What an optimal P, Q and G certificate looks like

Example 1: methaneselenol with its C–H5 bond stretched to 1.65 Å, in 6-31G

Methaneselenol (CH₄Se, SMILES C[SeH]), with its C–H5 bond stretched from 1.09 to 1.65 Å. Its nuclei are fixed at these points, in Å:
C 0.026 −0.003 −1.533
Se 0.002 −0.048 0.424
H3 0.963 0.427 −1.875
H4 −0.053 −1.034 −1.868
H5 −1.262 0.87 −2.081
H6 0.116 1.384 0.592
We keep 14 electrons in 29 localized RHF/6-31G orbitals, and freeze 30 core electrons. Filled in Hartree–Fock: 1 = σ(C–Se), 2 = σ(C–H3), 3 = σ(C–H4), 4 = σ(C–H5), 5 = sp(Se), 6 = p(Se), 7 = σ(Se–H6). Empty: 8 = σ*(C–Se), 9 = σ*(C–H3), 10 = σ*(C–H4), 11 = σ*(C–H5), 12 = σ*(Se–H6). Outer (empty, and beyond the valence shells): 13–16 = s, px, py, pz on C; 17–25 = s, px, py, pz, dxy, dyz, dz², dxz, dx²−y² on Se; 26 = s on H3; 27 = s on H4; 28 = s on H5; 29 = s on H6.

H is the Hamiltonian in these orbitals, defined by its integrals rounded to doubles, and E₀ is its lowest singlet energy, in this finite basis and not the continuum. Energies are in millihartree, measured from the Hartree–Fock energy, rounded to −2439.55351 hartree. Hartree–Fock means the solution that our iterations reach, which need not be the lowest. Bounds are proved, rounding errors included, and other numbers are only computed. The bounds are rounded outwards, and the windows between them come from the printed numbers. A solve can stop short of its optimum, usually by under 0.1 millihartree, so two solves of the same program can differ slightly.

A lower bound L comes from a semidefinite program that writes H − L as a sum of squares, plus terms that vanish at this electron number and spin. The P, Q and G conditions supply the squares O†O in which O is a sum of terms a_p a_q (P), of terms a†_p a†_q (Q), or of terms a†_p a_q and a constant (G).

An upper bound comes from a trial state, for which we try two or more choices of orbitals and starting point, suggested by a rough solve of a larger program that also has squares of cubic operators, and keep the most promising. Apart from the bound, we compute the state's second-order perturbation correction, from a random sample of its terms if there are too many to sum.

A selected-CI trial state of about 1 million determinants in localized orbitals gives E₀ ≤ −196.5, and second-order perturbation theory would lower its energy by 1.0. P, Q and G give E₀ ≥ −250.2, so the window between the bounds is 53.7 wide.

Each condition splits into blocks by the spin of O. Singlet P has the terms b(p,q) = (a_p↑ a_q↓ + a_q↑ a_p↓)/√2 and b(p,p) = a_p↑ a_p↓, and singlet Q has their adjoints. Singlet G has e(p,q) = (a†_p↑ a_q↑ + a†_p↓ a_q↓)/√2. For a triplet block we show one spin component, which carries the weight of all three. Every term of G has its Hartree–Fock mean subtracted. A block's weight is the sum of its squared coefficients, its rank counts its orthogonal squares that weigh over 1 millihartree, and its slack is the mean of its squares in the trial state. The slacks add up to the window, apart from rounding. A spin multiplet of squares counts once in the rank, and in full in the weight.
block | rank | weight | slack
singlet P | 253 | 31000 | 5.52
triplet P | 187 | 73000 | 5.33
singlet Q | 20 | 1500 | 4.01
triplet Q | 2 | 150 | 0.45
singlet G | 159 | 39000 | 27.87
triplet G | 96 | 24000 | 10.38

Let Z be a block's Gram matrix, so that its squares sum to Σ Z_AB A†B over its terms A and B. A term's weight is Z_AA. Completing the square on A splits off Z_AA O†O, with O = Σ_B (Z_AB/Z_AA) B. The bound is tight only if O nearly annihilates the ground state. If Hartree–Fock dominates that state, O is built mostly of terms that annihilate Hartree–Fock, and uses the other terms X to cancel what correlation leaves. If X is nearly orthogonal to the rest of those, its best coefficient is about −Σ_B c_B ⟨X†B⟩/⟨X†X⟩, where the c_B are the coefficients of the terms that annihilate Hartree–Fock. Below, means are in the trial state, in thousandths.

Singlet P. Here are some of its heaviest terms.
term | orbitals | weight
b(22,22) | outer dyz(Se) | 890
b(23,23) | outer dz²(Se) | 860
b(25,25) | outer dx²−y²(Se) | 850
b(21,21) | outer dxy(Se) | 820
b(24,24) | outer dxz(Se) | 790
b(25,23) | outer dx²−y²(Se) and outer dz²(Se) | 760
b(25,22) | outer dx²−y²(Se) and outer dyz(Se) | 740
b(22,21) | outer dyz(Se) and outer dxy(Se) | 730

Complete the square on b(22,22). The largest term of O that doesn't annihilate Hartree–Fock is X = b(5,5), for sp(Se), with ⟨X†X⟩ = 983. The largest that do are these.
term B | orbitals | coefficient | ⟨B†B⟩ | ⟨X†B⟩
b(22,22) | outer dyz(Se) | 1.00 | 0.014 | −3
b(23,23) | outer dz²(Se) | 0.25 | 0.015 | −3
b(25,23) | outer dx²−y²(Se) and outer dz²(Se) | 0.15 | 0.0067 | 0
b(24,24) | outer dxz(Se) | 0.15 | 0.020 | −3
b(25,25) | outer dx²−y²(Se) | 0.12 | 0.021 | −3
These suggest −(−1.00·3 − 0.25·3 − 0.15·3 − 0.12·3)/983 = 0.005 for the coefficient of X, and the certificate has 0.016.
With only the terms that annihilate Hartree–Fock, ⟨O†O⟩ would be 0.16. With all its terms it is 0.09.

Complete the square on b(25,22). The largest term of O that doesn't annihilate Hartree–Fock is X = b(7,1), for σ(Se–H6) and σ(C–Se), with ⟨X†X⟩ = 963. The largest that do are these.
term B | orbitals | coefficient | ⟨B†B⟩ | ⟨X†B⟩
b(25,22) | outer dx²−y²(Se) and outer dyz(Se) | 1.00 | 0.0026 | −1
b(24,21) | outer dxz(Se) and outer dxy(Se) | −0.28 | 0.0024 | 1
b(23,22) | outer dz²(Se) and outer dyz(Se) | −0.07 | under 0.001 | 1
b(22,17) | outer dyz(Se) and outer s(Se) | 0.06 | 0.012 | −1
b(22,12) | outer dyz(Se) and σ*(Se–H6) | −0.04 | 0.036 | 1
b(22,7) | outer dyz(Se) and σ(Se–H6) | −0.04 | 0.15 | 0
These suggest −(−1.00·1 − 0.28·1 − 0.07·1 − 0.06·1 − 0.04·1)/963 = 0.002 for the coefficient of X, and the certificate has 0.005.
With only the terms that annihilate Hartree–Fock, ⟨O†O⟩ would be 0.02. With all its terms it is 0.01.

Triplet P. Here are some of its heaviest terms.
term | orbitals | weight
a21↑ a6↑ | outer dxy(Se) and p(Se) | 2500
a24↑ a6↑ | outer dxz(Se) and p(Se) | 2500
a25↑ a21↑ | outer dx²−y²(Se) and outer dxy(Se) | 2200
a22↑ a5↑ | outer dyz(Se) and sp(Se) | 2200
a25↑ a6↑ | outer dx²−y²(Se) and p(Se) | 2100
a24↑ a23↑ | outer dxz(Se) and outer dz²(Se) | 2100
a21↑ a5↑ | outer dxy(Se) and sp(Se) | 2100
a25↑ a5↑ | outer dx²−y²(Se) and sp(Se) | 2000

Complete the square on a21↑ a6↑. Its largest terms are these.
term B | orbitals | coefficient | ⟨B†B⟩
a21↑ a6↑ | outer dxy(Se) and p(Se) | 1.00 | 0.056
a25↑ a7↑ | outer dx²−y²(Se) and σ(Se–H6) | 0.39 | 0.11
a25↑ a5↑ | outer dx²−y²(Se) and sp(Se) | −0.23 | 0.11
a23↑ a7↑ | outer dz²(Se) and σ(Se–H6) | −0.15 | 0.15
a23↑ a5↑ | outer dz²(Se) and sp(Se) | 0.13 | 0.11
a19↑ a5↑ | outer py(Se) and sp(Se) | −0.07 | 1.2
With only the terms that annihilate Hartree–Fock, ⟨O†O⟩ would be 0.04. With all its terms it is 0.04.

Complete the square on a25↑ a6↑. Its largest terms are these.
term B | orbitals | coefficient | ⟨B†B⟩
a25↑ a6↑ | outer dx²−y²(Se) and p(Se) | 1.00 | 0.080
a21↑ a7↑ | outer dxy(Se) and σ(Se–H6) | −0.43 | 0.10
a23↑ a6↑ | outer dz²(Se) and p(Se) | −0.32 | 0.14
a21↑ a5↑ | outer dxy(Se) and sp(Se) | 0.27 | 0.10
a17↑ a6↑ | outer s(Se) and p(Se) | −0.11 | 2.1
a24↑ a1↑ | outer dxz(Se) and σ(C–Se) | 0.08 | 0.11
a18↑ a5↑ | outer px(Se) and sp(Se) | −0.08 | 4.6
With only the terms that annihilate Hartree–Fock, ⟨O†O⟩ would be 0.04. With all its terms it is 0.04.

Singlet Q. Here are some of its heaviest terms.
term | orbitals | weight
b(5,5)† | sp(Se) | 230
b(3,3)† | σ(C–H4) | 210
b(2,2)† | σ(C–H3) | 210
b(7,7)† | σ(Se–H6) | 170
b(6,5)† | p(Se) and sp(Se) | 110
b(1,1)† | σ(C–Se) | 92
b(6,6)† | p(Se) | 84
b(4,4)† | σ(C–H5) | 70

Complete the square on b(5,5)†. The largest term of O that doesn't annihilate Hartree–Fock is X = b(8,8)†, for σ*(C–Se), with ⟨X†X⟩ = 968. The largest that do are these.
term B | orbitals | coefficient | ⟨B†B⟩ | ⟨X†B⟩
b(5,5)† | sp(Se) | 1.00 | 4.7 | −32
b(6,6)† | p(Se) | 0.27 | 4.2 | −19
b(7,7)† | σ(Se–H6) | 0.24 | 12.1 | −7
b(12,7)† | σ*(Se–H6) and σ(Se–H6) | 0.17 | 5.1 | 0
b(8,1)† | σ*(C–Se) and σ(C–Se) | −0.14 | 14.1 | 5
b(7,1)† | σ(Se–H6) and σ(C–Se) | −0.13 | 1.6 | 11
These suggest −(−1.00·32 − 0.27·19 − 0.24·7 − 0.14·5 − 0.13·11)/968 = 0.042 for the coefficient of X, and the certificate has 0.084.
With only the terms that annihilate Hartree–Fock, ⟨O†O⟩ would be 10.6. With all its terms it is 3.0.

Triplet Q. Here are some of its heaviest terms.
term | orbitals | weight
a†8↑ a†1↑ | σ*(C–Se) and σ(C–Se) | 59
a†12↑ a†7↑ | σ*(Se–H6) and σ(Se–H6) | 40
a†11↑ a†4↑ | σ*(C–H5) and σ(C–H5) | 14

Complete the square on a†8↑ a†1↑. The largest term of O that doesn't annihilate Hartree–Fock is X = a†16↑ a†8↑, for outer pz(C) and σ*(C–Se), with ⟨X†X⟩ = 975. The largest that do are these.
term B | orbitals | coefficient | ⟨B†B⟩ | ⟨X†B⟩
a†8↑ a†1↑ | σ*(C–Se) and σ(C–Se) | 1.00 | 5.5 | −9
a†12↑ a†7↑ | σ*(Se–H6) and σ(Se–H6) | −0.71 | 3.1 | 0
a†11↑ a†4↑ | σ*(C–H5) and σ(C–H5) | 0.42 | 5.2 | 0
a†8↑ a†5↑ | σ*(C–Se) and sp(Se) | 0.36 | 7.2 | 3
a†10↑ a†3↑ | σ*(C–H4) and σ(C–H4) | 0.25 | 5.0 | 0
a†9↑ a†2↑ | σ*(C–H3) and σ(C–H3) | 0.24 | 4.9 | 0
a†8↑ a†7↑ | σ*(C–Se) and σ(Se–H6) | 0.19 | 15.5 | 1
a†11↑ a†6↑ | σ*(C–H5) and p(Se) | −0.16 | 7.9 | 0
These suggest −(−1.00·9 + 0.36·3 + 0.19·1)/975 = 0.008 for the coefficient of X, and the certificate has 0.008.
With only the terms that annihilate Hartree–Fock, ⟨O†O⟩ would be 6.7. With all its terms it is 6.6.

Singlet G. Here are some of its heaviest terms.
term | orbitals | weight
e(6,24) | outer dxz(Se) → p(Se) | 1100
e(6,21) | outer dxy(Se) → p(Se) | 1100
e(5,25) | outer dx²−y²(Se) → sp(Se) | 960
e(6,25) | outer dx²−y²(Se) → p(Se) | 940
e(5,22) | outer dyz(Se) → sp(Se) | 930
e(5,21) | outer dxy(Se) → sp(Se) | 920
e(5,23) | outer dz²(Se) → sp(Se) | 880
e(5,24) | outer dxz(Se) → sp(Se) | 810

Complete the square on e(6,24). The largest term of O that doesn't annihilate Hartree–Fock is X = e(8,5), for sp(Se) → σ*(C–Se), with ⟨X†X⟩ = 970. The largest that do are these.
term B | orbitals | coefficient | ⟨B†B⟩ | ⟨X†B⟩
e(6,24) | outer dxz(Se) → p(Se) | 1.00 | 0.16 | −8
e(1,23) | outer dz²(Se) → σ(C–Se) | −0.44 | 0.13 | 7
e(7,22) | outer dyz(Se) → σ(Se–H6) | 0.32 | 0.084 | −5
e(5,23) | outer dz²(Se) → sp(Se) | 0.23 | 0.058 | −4
e(5,20) | outer pz(Se) → sp(Se) | −0.23 | 0.86 | 3
e(5,22) | outer dyz(Se) → sp(Se) | −0.20 | 0.044 | 3
e(8,23) | outer dz²(Se) → σ*(C–Se) | 0.13 | 0.21 | 0
These suggest −(−1.00·8 − 0.44·7 − 0.32·5 − 0.23·4 − 0.23·3 − 0.20·3)/970 = 0.015 for the coefficient of X, and the certificate has 0.024.
With only the terms that annihilate Hartree–Fock, ⟨O†O⟩ would be 1.0. With all its terms it is 0.13.

Complete the square on e(5,24). The largest term of O that doesn't annihilate Hartree–Fock is X = e(24,5), for sp(Se) → outer dxz(Se), with ⟨X†X⟩ = 989. The largest that do are these.
term B | orbitals | coefficient | ⟨B†B⟩ | ⟨X†B⟩
e(5,24) | outer dxz(Se) → sp(Se) | 1.00 | 0.021 | −3
e(6,25) | outer dx²−y²(Se) → p(Se) | 0.27 | 0.12 | −1
e(7,21) | outer dxy(Se) → σ(Se–H6) | 0.16 | 0.069 | −1
e(6,23) | outer dz²(Se) → p(Se) | −0.16 | 0.051 | 1
e(5,18) | outer px(Se) → sp(Se) | −0.16 | 0.48 | 2
These suggest −(−1.00·3 − 0.27·1 − 0.16·1 − 0.16·1 − 0.16·2)/989 = 0.004 for the coefficient of X, and the certificate has 0.008.
With only the terms that annihilate Hartree–Fock, ⟨O†O⟩ would be 0.14. With all its terms it is 0.07.

Triplet G. Here are some of its heaviest terms.
term | orbitals | weight
a†5↓ a22↑ | outer dyz(Se) → sp(Se) | 950
a†6↓ a21↑ | outer dxy(Se) → p(Se) | 920
a†6↓ a24↑ | outer dxz(Se) → p(Se) | 900
a†7↓ a29↑ | outer s(H6) → σ(Se–H6) | 820
a†5↓ a21↑ | outer dxy(Se) → sp(Se) | 810
a†5↓ a23↑ | outer dz²(Se) → sp(Se) | 810
a†6↓ a25↑ | outer dx²−y²(Se) → p(Se) | 810
a†5↓ a24↑ | outer dxz(Se) → sp(Se) | 760

Complete the square on a†5↓ a22↑. The largest term of O that doesn't annihilate Hartree–Fock is X = a†8↓ a5↑, for sp(Se) → σ*(C–Se), with ⟨X†X⟩ = 969. The largest that do are these.
term B | orbitals | coefficient | ⟨B†B⟩ | ⟨X†B⟩
a†5↓ a22↑ | outer dyz(Se) → sp(Se) | 1.00 | 0.060 | −3
a†6↓ a24↑ | outer dxz(Se) → p(Se) | −0.22 | 0.035 | 2
a†1↓ a23↑ | outer dz²(Se) → σ(C–Se) | 0.18 | 0.025 | −1
a†6↓ a21↑ | outer dxy(Se) → p(Se) | 0.16 | 0.031 | 1
a†5↓ a20↑ | outer pz(Se) → sp(Se) | 0.12 | 0.53 | −3
a†7↓ a23↑ | outer dz²(Se) → σ(Se–H6) | −0.10 | 0.015 | 1
a†5↓ a25↑ | outer dx²−y²(Se) → sp(Se) | 0.09 | 0.063 | 0
These suggest −(−1.00·3 − 0.22·2 − 0.18·1 + 0.16·1 − 0.12·3 − 0.10·1)/969 = 0.004 for the coefficient of X, and the certificate has 0.006.
With only the terms that annihilate Hartree–Fock, ⟨O†O⟩ would be 0.15. With all its terms it is 0.04.

Complete the square on a†5↓ a23↑. The largest term of O that doesn't annihilate Hartree–Fock is X = a†8↓ a5↑, for sp(Se) → σ*(C–Se), with ⟨X†X⟩ = 969. The largest that do are these.
term B | orbitals | coefficient | ⟨B†B⟩ | ⟨X†B⟩
a†5↓ a23↑ | outer dz²(Se) → sp(Se) | 1.00 | 0.082 | 4
a†6↓ a24↑ | outer dxz(Se) → p(Se) | 0.22 | 0.035 | 2
a†7↓ a22↑ | outer dyz(Se) → σ(Se–H6) | 0.22 | 0.017 | 1
a†6↓ a21↑ | outer dxy(Se) → p(Se) | 0.18 | 0.031 | 1
a†7↓ a23↑ | outer dz²(Se) → σ(Se–H6) | 0.14 | 0.015 | 1
These suggest −(1.00·4 + 0.22·2 + 0.22·1 + 0.18·1 + 0.14·1)/969 = −0.005 for the coefficient of X, and the certificate has −0.011.
With only the terms that annihilate Hartree–Fock, ⟨O†O⟩ would be 0.18. With all its terms it is 0.06.

Example 2: vinyl bromide with its C2–Br bond stretched to 2.90 Å, in 6-31G

The definitions and methods carry over from above, with every symbol now referring to this example.

Vinyl bromide (C₂H₃Br, SMILES C=CBr, with its heavy atoms numbered from the left), with its C2–Br bond stretched from 1.89 to 2.90 Å. Its nuclei are fixed at these points, in Å:
C1 0.099 −2.768 0
C2 −0.74 −1.753 0
Br 0.136 1.011 0
H4 1.167 −2.633 0
H5 −0.267 −3.781 0
H6 −1.814 −1.848 0
We keep 18 electrons in 35 localized RHF/6-31G orbitals, and freeze 32 core electrons. Filled in Hartree–Fock: 1 = σ(C1–C2), 2 = πz(C1–C2), 3 = σ(C1–H4), 4 = σ(C1–H5), 5 = σ(C2–Br), 6 = σ(C2–H6), 7 = s(Br), 8 = p(Br), 9 = pz(Br). Empty: 10 = σ*(C1–C2), 11 = πz*(C1–C2), 12 = σ*(C1–H4), 13 = σ*(C1–H5), 14 = σ*(C2–Br), 15 = σ*(C2–H6). Outer (empty, and beyond the valence shells): 16–19 = s, px, py, pz on C1; 20–23 = s, px, py, pz on C2; 24–32 = s, px, py, pz, dxy, dyz, dz², dxz, dx²−y² on Br; 33 = s on H4; 34 = s on H5; 35 = s on H6.

Energies are in millihartree, measured from the Hartree–Fock energy, rounded to −2649.36244 hartree.

A selected-CI trial state of about 1 million determinants in localized orbitals gives E₀ ≤ −283.9, and second-order perturbation theory would lower its energy by 2.9. P, Q and G give E₀ ≥ −366.0, so the window between the bounds is 82.1 wide.

block | rank | weight | slack
singlet P | 333 | 29000 | 8.94
triplet P | 246 | 88000 | 9.68
singlet Q | 28 | 2000 | 5.78
triplet Q | 6 | 260 | 0.69
singlet G | 220 | 49000 | 41.68
triplet G | 141 | 29000 | 15.29

Singlet P. Here are some of its heaviest terms.
term | orbitals | weight
b(32,32) | outer dx²−y²(Br) | 750
b(28,28) | outer dxy(Br) | 740
b(29,29) | outer dyz(Br) | 730
b(30,30) | outer dz²(Br) | 720
b(31,31) | outer dxz(Br) | 700
b(32,30) | outer dx²−y²(Br) and outer dz²(Br) | 690
b(30,28) | outer dz²(Br) and outer dxy(Br) | 670
b(32,29) | outer dx²−y²(Br) and outer dyz(Br) | 640

Complete the square on b(32,32). The largest term of O that doesn't annihilate Hartree–Fock is X = b(7,7), for s(Br), with ⟨X†X⟩ = 989. The largest that do are these.
term B | orbitals | coefficient | ⟨B†B⟩ | ⟨X†B⟩
b(32,32) | outer dx²−y²(Br) | 1.00 | 0.020 | −3
b(28,28) | outer dxy(Br) | 0.34 | 0.020 | −3
b(31,31) | outer dxz(Br) | 0.22 | 0.028 | −3
b(29,29) | outer dyz(Br) | 0.13 | 0.021 | −3
b(30,30) | outer dz²(Br) | 0.07 | 0.027 | −3
b(26,26) | outer py(Br) | 0.06 | 0.37 | −11
b(26,5) | outer py(Br) and σ(C2–Br) | 0.05 | 3.4 | −3
These suggest −(−1.00·3 − 0.34·3 − 0.22·3 − 0.13·3 − 0.07·3 − 0.06·11 − 0.05·3)/989 = 0.006 for the coefficient of X, and the certificate has 0.018.
With only the terms that annihilate Hartree–Fock, ⟨O†O⟩ would be 0.19. With all its terms it is 0.14.

Complete the square on b(32,29). The largest term of O that doesn't annihilate Hartree–Fock is X = b(9,5), for pz(Br) and σ(C2–Br), with ⟨X†X⟩ = 864. The largest that do are these.
term B | orbitals | coefficient | ⟨B†B⟩ | ⟨X†B⟩
b(32,29) | outer dx²−y²(Br) and outer dyz(Br) | 1.00 | 0.0043 | −2
b(31,28) | outer dxz(Br) and outer dxy(Br) | −0.33 | 0.0042 | 2
b(30,29) | outer dz²(Br) and outer dyz(Br) | −0.11 | 0.0014 | 1
b(29,24) | outer dyz(Br) and outer s(Br) | 0.09 | 0.0087 | −2
b(27,26) | outer pz(Br) and outer py(Br) | −0.06 | 0.62 | 19
b(31,30) | outer dxz(Br) and outer dz²(Br) | −0.06 | 0.0024 | 0
These suggest −(−1.00·2 − 0.33·2 − 0.11·1 − 0.09·2 − 0.06·19)/864 = 0.005 for the coefficient of X, and the certificate has 0.008.
With only the terms that annihilate Hartree–Fock, ⟨O†O⟩ would be 0.03. With all its terms it is 0.02.

Triplet P. Here are some of its heaviest terms.
term | orbitals | weight
a30↑ a9↑ | outer dz²(Br) and pz(Br) | 2700
a31↑ a30↑ | outer dxz(Br) and outer dz²(Br) | 2600
a31↑ a9↑ | outer dxz(Br) and pz(Br) | 2500
a31↑ a8↑ | outer dxz(Br) and p(Br) | 2400
a29↑ a9↑ | outer dyz(Br) and pz(Br) | 2400
a28↑ a8↑ | outer dxy(Br) and p(Br) | 2300
a32↑ a8↑ | outer dx²−y²(Br) and p(Br) | 2300
a30↑ a29↑ | outer dz²(Br) and outer dyz(Br) | 2100

Complete the square on a30↑ a9↑. Its largest terms are these.
term B | orbitals | coefficient | ⟨B†B⟩
a30↑ a9↑ | outer dz²(Br) and pz(Br) | 1.00 | 0.054
a31↑ a8↑ | outer dxz(Br) and p(Br) | −0.44 | 0.073
a29↑ a5↑ | outer dyz(Br) and σ(C2–Br) | 0.28 | 0.097
a29↑ a8↑ | outer dyz(Br) and p(Br) | 0.14 | 0.13
a29↑ a14↑ | outer dyz(Br) and σ*(C2–Br) | −0.11 | 0.017
a24↑ a9↑ | outer s(Br) and pz(Br) | −0.09 | 2.8
a31↑ a5↑ | outer dxz(Br) and σ(C2–Br) | 0.09 | 0.11
With only the terms that annihilate Hartree–Fock, ⟨O†O⟩ would be 0.03. With all its terms it is 0.03.

Complete the square on a29↑ a9↑. Its largest terms are these.
term B | orbitals | coefficient | ⟨B†B⟩
a29↑ a9↑ | outer dyz(Br) and pz(Br) | 1.00 | 0.050
a30↑ a5↑ | outer dz²(Br) and σ(C2–Br) | −0.48 | 0.095
a30↑ a8↑ | outer dz²(Br) and p(Br) | −0.24 | 0.11
a30↑ a14↑ | outer dz²(Br) and σ*(C2–Br) | 0.18 | 0.015
a26↑ a7↑ | outer py(Br) and s(Br) | −0.11 | 2.8
a32↑ a5↑ | outer dx²−y²(Br) and σ(C2–Br) | −0.09 | 0.077
a29↑ a27↑ | outer dyz(Br) and outer pz(Br) | −0.08 | 0.0030
With only the terms that annihilate Hartree–Fock, ⟨O†O⟩ would be 0.04. With all its terms it is 0.04.

Singlet Q. Here are some of its heaviest terms.
term | orbitals | weight
b(7,7)† | s(Br) | 240
b(6,6)† | σ(C2–H6) | 220
b(3,3)† | σ(C1–H4) | 210
b(4,4)† | σ(C1–H5) | 210
b(1,1)† | σ(C1–C2) | 180
b(9,9)† | pz(Br) | 83
b(8,8)† | p(Br) | 83
b(8,7)† | p(Br) and s(Br) | 75

Complete the square on b(7,7)†. The largest term of O that doesn't annihilate Hartree–Fock is X = b(14,14)†, for σ*(C2–Br), with ⟨X†X⟩ = 841. The largest that do are these.
term B | orbitals | coefficient | ⟨B†B⟩ | ⟨X†B⟩
b(7,7)† | s(Br) | 1.00 | 1.4 | −13
b(8,8)† | p(Br) | 0.31 | 2.1 | −8
b(9,9)† | pz(Br) | 0.31 | 2.1 | −8
b(5,5)† | σ(C2–Br) | 0.25 | 102.0 | −259
b(24,7)† | outer s(Br) and s(Br) | −0.22 | 7.3 | −1
b(14,5)† | σ*(C2–Br) and σ(C2–Br) | −0.21 | 53.8 | −145
These suggest −(−1.00·13 − 0.31·8 − 0.31·8 − 0.25·259 + 0.22·1 + 0.21·145)/841 = 0.062 for the coefficient of X, and the certificate has 0.088.
With only the terms that annihilate Hartree–Fock, ⟨O†O⟩ would be 8.5. With all its terms it is 2.1.

Triplet Q. Here are some of its heaviest terms.
term | orbitals | weight
a†9↑ a†5↑ | pz(Br) and σ(C2–Br) | 67
a†8↑ a†5↑ | p(Br) and σ(C2–Br) | 66
a†14↑ a†5↑ | σ*(C2–Br) and σ(C2–Br) | 41
a†9↑ a†8↑ | pz(Br) and p(Br) | 32

Complete the square on a†9↑ a†5↑. The largest term of O that doesn't annihilate Hartree–Fock is X = a†14↑ a†11↑, for σ*(C2–Br) and πz*(C1–C2), with ⟨X†X⟩ = 835. The largest that do are these.
term B | orbitals | coefficient | ⟨B†B⟩ | ⟨X†B⟩
a†9↑ a†5↑ | pz(Br) and σ(C2–Br) | 1.00 | 1.1 | −5
a†9↑ a†7↑ | pz(Br) and s(Br) | −0.17 | 0.23 | 1
a†14↑ a†9↑ | σ*(C2–Br) and pz(Br) | 0.07 | 4.7 | 1
a†9↑ a†4↑ | pz(Br) and σ(C1–H5) | 0.06 | 0.074 | −1
a†9↑ a†3↑ | pz(Br) and σ(C1–H4) | −0.05 | 0.069 | 0
These suggest −(−1.00·5 − 0.17·1 + 0.07·1 − 0.06·1)/835 = 0.006 for the coefficient of X, and the certificate has 0.018.
With only the terms that annihilate Hartree–Fock, ⟨O†O⟩ would be 1.3. With all its terms it is 1.3.

Singlet G. Here are some of its heaviest terms.
term | orbitals | weight
e(9,30) | outer dz²(Br) → pz(Br) | 1300
e(9,31) | outer dxz(Br) → pz(Br) | 1100
e(8,31) | outer dxz(Br) → p(Br) | 1100
e(9,29) | outer dyz(Br) → pz(Br) | 1100
e(8,28) | outer dxy(Br) → p(Br) | 1100
e(8,32) | outer dx²−y²(Br) → p(Br) | 1000
e(7,32) | outer dx²−y²(Br) → s(Br) | 880
e(7,30) | outer dz²(Br) → s(Br) | 850

Complete the square on e(9,30). The largest term of O that doesn't annihilate Hartree–Fock is X = e(27,7), for s(Br) → outer pz(Br), with ⟨X†X⟩ = 989. The largest that do are these.
term B | orbitals | coefficient | ⟨B†B⟩ | ⟨X†B⟩
e(9,30) | outer dz²(Br) → pz(Br) | 1.00 | 0.13 | 7
e(8,31) | outer dxz(Br) → p(Br) | 0.77 | 0.088 | 6
e(5,29) | outer dyz(Br) → σ(C2–Br) | −0.49 | 0.059 | −4
e(7,27) | outer pz(Br) → s(Br) | −0.33 | 0.30 | −11
e(8,29) | outer dyz(Br) → p(Br) | −0.25 | 0.011 | −2
e(14,29) | outer dyz(Br) → σ*(C2–Br) | 0.19 | 0.15 | 0
These suggest −(1.00·7 + 0.77·6 + 0.49·4 + 0.33·11 + 0.25·2)/989 = −0.018 for the coefficient of X, and the certificate has −0.023.
With only the terms that annihilate Hartree–Fock, ⟨O†O⟩ would be 0.77. With all its terms it is 0.12.

Complete the square on e(8,32). The largest term of O that doesn't annihilate Hartree–Fock is X = e(25,7), for s(Br) → outer px(Br), with ⟨X†X⟩ = 989. The largest that do are these.
term B | orbitals | coefficient | ⟨B†B⟩ | ⟨X†B⟩
e(8,32) | outer dx²−y²(Br) → p(Br) | 1.00 | 0.11 | 6
e(9,31) | outer dxz(Br) → pz(Br) | 0.67 | 0.10 | 6
e(5,28) | outer dxy(Br) → σ(C2–Br) | −0.62 | 0.080 | −4
e(7,25) | outer px(Br) → s(Br) | −0.34 | 0.32 | −11
e(8,30) | outer dz²(Br) → p(Br) | −0.29 | 0.035 | −3
e(14,28) | outer dxy(Br) → σ*(C2–Br) | 0.23 | 0.15 | 0
e(9,29) | outer dyz(Br) → pz(Br) | 0.18 | 0.15 | 0
These suggest −(1.00·6 + 0.67·6 + 0.62·4 + 0.34·11 + 0.29·3)/989 = −0.017 for the coefficient of X, and the certificate has −0.022.
With only the terms that annihilate Hartree–Fock, ⟨O†O⟩ would be 0.97. With all its terms it is 0.16.

Triplet G. Here are some of its heaviest terms.
term | orbitals | weight
a†9↓ a30↑ | outer dz²(Br) → pz(Br) | 1000
a†7↓ a32↑ | outer dx²−y²(Br) → s(Br) | 1000
a†7↓ a29↑ | outer dyz(Br) → s(Br) | 990
a†9↓ a31↑ | outer dxz(Br) → pz(Br) | 950
a†8↓ a31↑ | outer dxz(Br) → p(Br) | 880
a†9↓ a29↑ | outer dyz(Br) → pz(Br) | 850
a†7↓ a30↑ | outer dz²(Br) → s(Br) | 810
a†8↓ a28↑ | outer dxy(Br) → p(Br) | 810

Complete the square on a†9↓ a30↑. The largest term of O that doesn't annihilate Hartree–Fock is X = a†27↓ a7↑, for s(Br) → outer pz(Br), with ⟨X†X⟩ = 989. The largest that do are these.
term B | orbitals | coefficient | ⟨B†B⟩ | ⟨X†B⟩
a†9↓ a30↑ | outer dz²(Br) → pz(Br) | 1.00 | 0.030 | −2
a†8↓ a31↑ | outer dxz(Br) → p(Br) | 0.88 | 0.023 | −2
a†5↓ a29↑ | outer dyz(Br) → σ(C2–Br) | −0.52 | 0.023 | 1
a†7↓ a27↑ | outer pz(Br) → s(Br) | −0.30 | 0.65 | 11
a†8↓ a29↑ | outer dyz(Br) → p(Br) | −0.29 | 0.0099 | 1
a†14↓ a29↑ | outer dyz(Br) → σ*(C2–Br) | 0.18 | 0.094 | 0
a†5↓ a31↑ | outer dxz(Br) → σ(C2–Br) | −0.16 | 0.021 | 0
a†9↓ a32↑ | outer dx²−y²(Br) → pz(Br) | −0.10 | 0.0085 | 0
These suggest −(−1.00·2 − 0.88·2 − 0.52·1 − 0.30·11 − 0.29·1)/989 = 0.008 for the coefficient of X, and the certificate has 0.018.
With only the terms that annihilate Hartree–Fock, ⟨O†O⟩ would be 0.31. With all its terms it is 0.11.

Complete the square on a†9↓ a31↑. The largest term of O that doesn't annihilate Hartree–Fock is X = a†25↓ a7↑, for s(Br) → outer px(Br), with ⟨X†X⟩ = 990. The largest that do are these.
term B | orbitals | coefficient | ⟨B†B⟩ | ⟨X†B⟩
a†9↓ a31↑ | outer dxz(Br) → pz(Br) | 1.00 | 0.025 | −2
a†8↓ a32↑ | outer dx²−y²(Br) → p(Br) | 0.69 | 0.025 | −2
a†8↓ a30↑ | outer dz²(Br) → p(Br) | −0.69 | 0.014 | 1
a†5↓ a28↑ | outer dxy(Br) → σ(C2–Br) | −0.45 | 0.024 | 1
a†7↓ a25↑ | outer px(Br) → s(Br) | −0.31 | 0.64 | 11
a†8↓ a28↑ | outer dxy(Br) → p(Br) | −0.23 | 0.026 | 1
a†14↓ a28↑ | outer dxy(Br) → σ*(C2–Br) | 0.16 | 0.092 | 0
a†5↓ a32↑ | outer dx²−y²(Br) → σ(C2–Br) | −0.14 | 0.026 | 0
These suggest −(−1.00·2 − 0.69·2 − 0.69·1 − 0.45·1 − 0.31·11 − 0.23·1)/990 = 0.008 for the coefficient of X, and the certificate has 0.018.
With only the terms that annihilate Hartree–Fock, ⟨O†O⟩ would be 0.30. With all its terms it is 0.12.